Ground-state bootstrap of a Kerr oscillator with four-photon driving

A bosonic mode a has, with no cut-off on the number of quanta,
  H = a†²a² + a†a − 0.25(a†⁴ + a⁴).
Bound its lowest eigenvalue E₀ on both sides.

Bounds are rounded outwards (lower ones down, upper ones up). Widths and growth factors come from the printed numbers, and keep two significant digits.

H conserves a†a modulo 4. Means are taken in a ground state, averaged over all phase rotations that fix H and complex conjugation, so they are real. The equation of motion is
  [a, H] = −a†³ + 2a†a² + a
For y(m, n) = ⟨a†ᵐaⁿ⟩, stationarity is the recursion
  n y(m + 3, n − 1) + 2(m − n) y(m + 1, n + 1) − m y(m − 1, n + 3) + 1.5n(n − 1) y(m + 2, n − 2) + (m − n)(m + n) y(m, n) − 1.5m(m − 1) y(m − 2, n + 2) + n(n − 2)(n − 1) y(m + 1, n − 3) − m(m − 2)(m − 1) y(m − 3, n + 1) + 0.25n(n − 3)(n − 2)(n − 1) y(m, n − 4) − 0.25m(m − 3)(m − 2)(m − 1) y(m − 4, n) = 0
Some of its first cases, as ⟨[O, H]⟩ = 0, are
  O = a⁴: 8⟨a†a⁵⟩ − 4⟨a†³a³⟩ + 16⟨a⁴⟩ − 18⟨a†²a²⟩ − 24⟨a†a⟩ − 6 = 0
  O = a†a⁵: ⟨a⁸⟩ + 8⟨a†²a⁶⟩ − 5⟨a†⁴a⁴⟩ + 24⟨a†a⁵⟩ − 30⟨a†³a³⟩ − 60⟨a†²a²⟩ − 30⟨a†a⟩ = 0
No operator lowers the ground energy, so ⟨O†[H, O]⟩ ≥ 0:
  O = a: ⟨a⁴⟩ − 2⟨a†²a²⟩ − ⟨a†a⟩ ≥ 0
  O = a†: −⟨a⁴⟩ + 2⟨a†²a²⟩ + 5⟨a†a⟩ + 1 ≥ 0
  O = a†a: 4⟨a⁴⟩ ≥ 0
  O = a²: 2⟨a†a⁵⟩ − 4⟨a†³a³⟩ + 3⟨a⁴⟩ − 4⟨a†²a²⟩ ≥ 0
  O = a†²: −2⟨a†a⁵⟩ + 4⟨a†³a³⟩ − 7⟨a⁴⟩ + 28⟨a†²a²⟩ + 40⟨a†a⟩ + 8 ≥ 0

For a short certificate, H equals −0.14 + 0.72(a†)(a) + v†Gv, where the positive pivots of G's Gaussian elimination show that it is a sum of squares:
  v = (a², a†²), G = [0.93, −0.25; −0.25, 0.07], pivots ≈ 0.93, 0.0028
    v†Gv = −0.25(a†⁴ + a⁴) + a†²a² + 0.28a†a + 0.14
So E₀ ≥ −0.14.

By themselves, squares O†O with O above degree 2 add nothing, since their leading terms can't cancel. They count in the rows that impose both ⟨O†O⟩ ≥ 0 and ⟨O†[H, O]⟩ ≥ 0. The table has the least and greatest ⟨H⟩ that the constraints allow, for all O up to a degree, from exactly checked semidefinite duals. The width between them is relative to 0.105, the best upper bound's gain over the best coherent state, whose energy is about 0.

constraints | free moments | lower | upper | width | seconds
squares only | 3 | −0.1340 | none | — | 0.03
both, degree 2 | 4 | −0.1340 | 0.2887 | 4.0 | 0.05
both, degree 3 | 6 | −0.1066 | −0.0311 | 0.72 | 0.08
both, degree 4 | 7 | −0.1048283 | −0.104756 | 6.9×10⁻⁴ | 0.1
both, degree 5 | 9 | −0.104821366 | −0.104821329 | 3.5×10⁻⁷ | 0.1

A trial state with 70 oscillator states gives E₀ ≤ −0.104821363. With constraints left out at degree 4, each bound's distance from the opposite end of the best interval, [−0.104821366, −0.104821363], grows by the factor in brackets:

restriction | lower | upper
O above degree 2 only annihilates | −0.1313 (×3800) | 0.2837 (×5900)
O above degree 2 has at most one creation operator | −0.1084 (×520) | 0.2837 (×5900)
⟨O†[H, O]⟩ ≥ 0 only to degree 3, stationarity kept | −0.1048283 (×1.0) | −0.104756 (×1.0)
⟨O†O⟩ only to degree 3 | −0.10514 (×46) | −0.0500 (×840)

With ⟨H⟩ at most the trial state's energy, the constraints bound other means, beside uncertified values.

mean of | certified at degree 4 | an optimum with squares only
a†a | [0.03097, 0.03102] | 0 within 10⁻⁴
a†²a² | [0.10107, 0.10118] | 0.15

The vacuum gives E₀ ≤ 0. On the Fock states |0⟩, |4⟩, |8⟩,
  H = [0, −0.5√6, 0; −0.5√6, 16, −√105; 0, −√105, 64],
and the vector (1, 0.08, 0.01) gives E₀ ≤ −0.1028.